The saturation field of the spin-1 Heisenberg chain

Each site n ∈ ℤ has a spin Sₙ of length 1 (ħ = 1), and

H = H₀ − h Sᶻ_total, with H₀ = Σₙ Sₙ·Sₙ₊₁.

Bracket h_sat, the least h at which the polarized state is a ground state.

Upper bounds are rounded up, after adding a tiny safety margin.

The polarized state has ⟨H₀⟩ = 1 per site. A magnon (one spin lowered by a step) of momentum k costs h + T(k), with T(k) = −2 + 2 cos k.

With u = cos k, h + T = h + 2u − 2. This is h at k = 0 and h − 4 at k = π. Over all k, the largest root in h occurs at k = π. Below it a magnon lowers the energy, so h_sat ≥ h₁ = 4, where h + T = 2(u + 1).

For each spin let ν = s − Sᶻ and β = S⁺/√(2s). Then, summing the quadratic form over sites, H = const + β†(h + T)β + V, with

V = Σₙ [νₙνₙ₊₁ + (h − 2) νₙ(νₙ − 1)/2].

At h = 4, with |A|² = A†A, β†(h + T)β = Σₙ [(1/2) |S⁺ₙ + S⁺ₙ₊₁|²]. Every part is nonnegative at h₁, so h_sat = h₁ exactly.

For comparison, H is the sum of the translates of

K = S₁·S₂ − h[(1/2) (Sᶻ₁ + Sᶻ₂)],

whose polarized state lies below all its states with 1, 2, 3 and 4 magnons beyond h ≈ 4.00000, 3.000, 1.333 and 0.000, so h_sat ≤ 4.00001.